A random-field ferromagnet on the triangular lattice, repeating every 12 sites

The infinite triangular lattice consists of the integer points (x, y), with metric R² = x² + xy + y². Spins σ = ±1 have H = −Σ J σσ′ − Σ η σ, with bonds on the pairs at R² = 1. The couplings have periods (4,0) and (0,3). Counting x from 0 along each row, the rows y = 0 to 2 of a cell are abcd, efgh, ijkl. Two letters name a bond, which may cross into the next cell. Unless listed, J = 1 and η = 0.

Sample 1: η = −1 on i; η = −3 on a; η = 3 on k; η = 5 on c; η = −6 on g, j; η = 6 on h.
Sample 2: η = −2 on h; η = −3 on j; η = −5 on c; η = 6 on a, e, i.
Sample 3: η = −1 on h; η = −4 on a; η = 4 on k; η = −5 on l; η = 5 on c.
Sample 4: η = −1 on a; η = 1 on e; η = 2 on f; η = −3 on c; η = 3 on i; η = −5 on d, k, l; η = 5 on g, h; η = 6 on j.

Bound each sample's ground-state energy per cell, E₀, over all configurations of the infinite lattice.

Per cell, E = −S + 2W, where S is the sum of the strengths |J| and |η|, and W is that sum over the broken (positive) terms. A path of bonds between opposite fields, written [a…b], must break a bond or an end's field. If such paths are weighted so that those through each term add to at most its strength, their total weight is at most W. Those tried here repeat no letter and have at most 6 terms.

Sample 1 has S = 66. Its shortest candidates have 3 terms ([ah], [cg], [gh], [gk], [jk]), and the best weights give W ≥ 5. Breaking ah, cg, gh, gk, jk in every cell would pay for these, but gives [aeh] no break. Allowing up to 4, 5 terms (38, 197 candidates) gives 12, 14.
The certificate puts weight 1 on [ah], [cg], [gh], [jk], [adc], [cfg], [gkh], [hdi], [jbk], [aelh], [cldg], [cbaj], [hefj], [jilk]. So E₀ ≥ −66 + 2·14 = −38.
Setting σ = −1 on the whole cell breaks c, h, k (a single letter is a field), so W = 14 and E₀ = −38. The shortest paths proved 36% of W. A ground state can break terms with spare strength only at zero density, and here these are ai, be, bf, ck, ei, fi, gj, g, j.

Sample 2 has S = 64. Its shortest candidates have 3 terms ([ah], [aj], [eh], [ij]), and the best weights give W ≥ 4. Breaking ah, aj, eh, ij in every cell would pay for these, but gives [abj] no break. Allowing up to 4, 5 terms (28, 144 candidates) gives 9, 10.
The certificate puts weight 1 on [aj], [ah], [eh], [ij], [abc], [cli], [cfe], [cdi], [ifj], [ckbe]. So E₀ ≥ −64 + 2·10 = −44.
Setting σ = +1 on the whole cell breaks c, h, j, so W = 10 and E₀ = −44. The shortest paths proved 40% of W. Strength is spare on ad, ae, ai, bf, bj, cg, dg, dh, dl, ei, el, fg, gh, gj, gk, hk, hl, jk, kl, a, e, i.

Sample 3 has S = 55. Its shortest candidates have 3 terms ([cl], [hk], [kl]), and the best weights give W ≥ 3. Breaking cl, hk, kl in every cell would pay for these, but gives [ajk] no break. Allowing up to 4, 5 terms (18, 95 candidates) gives 7, 9.
The certificate puts weight 1 on [cl], [hk], [kl], [ajk], [abc], [adc], [ahgk], [cgdl], [cfel]. So E₀ ≥ −55 + 2·9 = −37.
Setting σ = −1 on the whole cell breaks c, k, so W = 9 and E₀ = −37. The shortest paths proved 33% of W. Strength is spare on ae, ai, be, bf, bj, bk, ck, dh, di, eh, ei, fg, fi, fj, gj, hl, ij, il, l.

Sample 4 has S = 77. Its shortest candidates have 3 terms ([ae], [ah], [ai], [aj], [cf], [cg], [dg], [dh], [di], [el], [gk], [hk], [hl], [il], [jk]), and the best weights give W ≥ 12. Breaking cf, cg, dg, dh, di, gk, hk, hl, il, jk, a, e in every cell would pay for these, but gives [cbf] no break. Allowing up to 4 terms (100 candidates) gives 15.
The certificate puts weight 1 on [aj], [cg], [cf], [dh], [di], [dg], [el], [gk], [hl], [hk], [il], [jk], [cbf], [dah], [jbk]. So E₀ ≥ −77 + 2·15 = −47.
Setting σ = −1 only on c, d, k, l breaks ad, bc, bk, cf, cg, dg, dh, di, el, gk, hk, hl, il, jk, a, so W = 15 and E₀ = −47. The shortest paths proved 80% of W.

All this took 2 s.